Zero-range trimers of three nucleons of total spin and isospin 1/2

Three nucleons of total spin and isospin 1/2 are at rest in the continuum, with orbital angular momentum L = 0. Units are MeV and fm, with ħ²/2m = 20.74. The spin-singlet and spin-triplet pairs have zero-range s-wave forces, which act only while the third particle's wave number q is below Λ = 0.8. The scattering length is a₁ = −5, −10, −23.7, ∞, 20 or 6 for the first, with a₂ = ∞. Enclose the trimers' energies E = −B.

Bounds and ranges are rounded outwards (lower ends down, upper ends up), with λ and each entry of Schur's maximum rounded up. Percentage excesses and successive ratios come from the printed bounds.

Counting levels. Below the dimer threshold, the number of levels under −B equals the number of eigenvalues above 1 of the Skorniakov–Ter-Martirosian kernel K(q, q′) on 0 < q < Λ (Birman–Schwinger). With k = ħ²/2m, a pair ij and its spectator l have kinetic energy κp² + νq², where κ = kᵢ + kⱼ and ν = kₗ + kᵢkⱼ/κ, and d(q) is the pair's inverse scattering amplitude. Passing a particle k from a pair κ to a pair κ′ contributes w/(π sin φ) times the Legendre function Q₀(z) = artanh(1/z), where sin φ = k/√(κκ′) and w counts the spin-weighted exchanges:
spin-singlet has κ = 41.48 and ν = 31.11, so d₁(q) = √(0.75q² + 0.02411B) − 1/a₁;
spin-triplet has κ = 41.48 and ν = 31.11, so d₂(q) = √(0.75q² + 0.02411B) − 1/a₂;
w = 1/2 and sin φ ≈ 0.5000 give K₁₁ ≈ 0.3183 Q₀[(41.48q² + 41.48q′² + B)/(41.48qq′)]/√(d₁(q) d₁(q′));
w = 3/2 and sin φ ≈ 0.5000 give K₁₂ ≈ 0.9549 Q₀[(41.48q² + 41.48q′² + B)/(41.48qq′)]/√(d₁(q) d₂(q′));
w = 1/2 and sin φ ≈ 0.5000 give K₂₂ ≈ 0.3183 Q₀[(41.48q² + 41.48q′² + B)/(41.48qq′)]/√(d₂(q) d₂(q′)).
K is symmetric. These decimals are rounded, and everything is calculated from the unrounded κ, ν and sin φ.

Scale invariance. At B = 1/a = 0 and without the cut-off, each block multiplies q^(is − 1/2) by 2w sinh(φs)/[s sin 2φ cosh(πs/2)]. At s = 0 these form the matrix [0.6046, 1.8138; 1.8138, 0.6046], whose top eigenvalue is at most λ = 2.419. It falls to 1 at s₀ ∈ [1.00623, 1.00624], so when every a is infinite there is an Efimov tower, with energy ratios tending to exp(2π/s₀) ≈ 515. Since Q₀ is positive and falls as B grows, Schur's test rules out levels below −B if d(q) ≥ λq√(ν/κ) for all q < Λ. Take a₁ = −23.7. The worst q is Λ, so B ≤ max of κ(λΛ√(ν/κ) + 1/a)² − νΛ², that is of 90.9 and 96.6.

Sharper tests. A trace of K² or K⁴ below 1 also excludes levels. For two-sided bounds, K is interpolated at n Gauss points on each of about 5 panels (more at shallower depths). Analyticity bounds the error in the Hilbert–Schmidt norm by a δ ∝ 3⁻ⁿ, and no eigenvalue moves by more. For the lowest level:
test | B ≥ | B ≤ | its excess over the best lower bound | time
Schur's test | – | 96.6 | 15568% | <0.01 s
tr K² < 1 | – | 1.12 | 82% | 0.08 s
tr K⁴ < 1 | – | 0.669 | 8.5% | 0.09 s
n = 7, δ ≈ 0.11 | 0.26 | 1.3 | 111% | 0.1 s
n = 10, δ ≈ 0.0040 | 0.599 | 0.634 | 2.8% | 0.1 s
n = 14, δ ≈ 5.0×10⁻⁵ | 0.61634 | 0.61678 | 0.036% | 0.2 s
n = 19, δ ≈ 2.0×10⁻⁷ | 0.6165567 | 0.6165602 | 0.00057% | 0.2 s
At that level K's largest eigenvalues in size are about 1.000, −0.499, 0.217, −0.108 and 0.046; all but the 1 are slack in the traces. The leading eigenvector is 49% spin-singlet and 51% spin-triplet. As the depth below threshold shrinks, the three highest eigenvalues rise (uncertified; the trace runs over all, unrounded):
depth | first | second | third | tr K²
60 | 0.0759 | 0.00061 | 5.9×10⁻⁶ | 0.007201
6 | 0.4810 | 0.0385 | 0.00335 | 0.2910
0.6 | 1.005 | 0.2198 | 0.0472 | 1.325
0.06 | 1.324 | 0.4628 | 0.1526 | 2.485
0.006 | 1.464 | 0.6511 | 0.2749 | 3.298
6×10⁻⁵ | 1.523 | 0.8092 | 0.4472 | 3.988
6×10⁻⁷ | 1.527 | 0.8367 | 0.5246 | 4.238

The spectrum, with n = 19 (14 for the last column) and up to five levels. Depths are measured from the threshold.
a₁ | threshold B | depths of the levels | any other is shallower than
−5 | 0 | [0.1366, 0.1367] | 2×10⁻⁸
−10 | 0 | [0.3838, 0.3839] | 2×10⁻⁸
−23.7 | 0 | [0.6165, 0.6166] | 2×10⁻⁸
∞ | 0 | [0.84052, 0.84054]; [0.0015984, 0.0015986]; [3.1034×10⁻⁶, 3.1036×10⁻⁶] | 2×10⁻⁸
20 | 0.1037 | [1.073, 1.074] | 1×10⁻⁵
6 | 1.152 | [1.200, 1.201] | 0.0001
At a = ∞ successive ratios lie in [525.7, 525.9] and [515.0, 515.2], against the limit of about 515.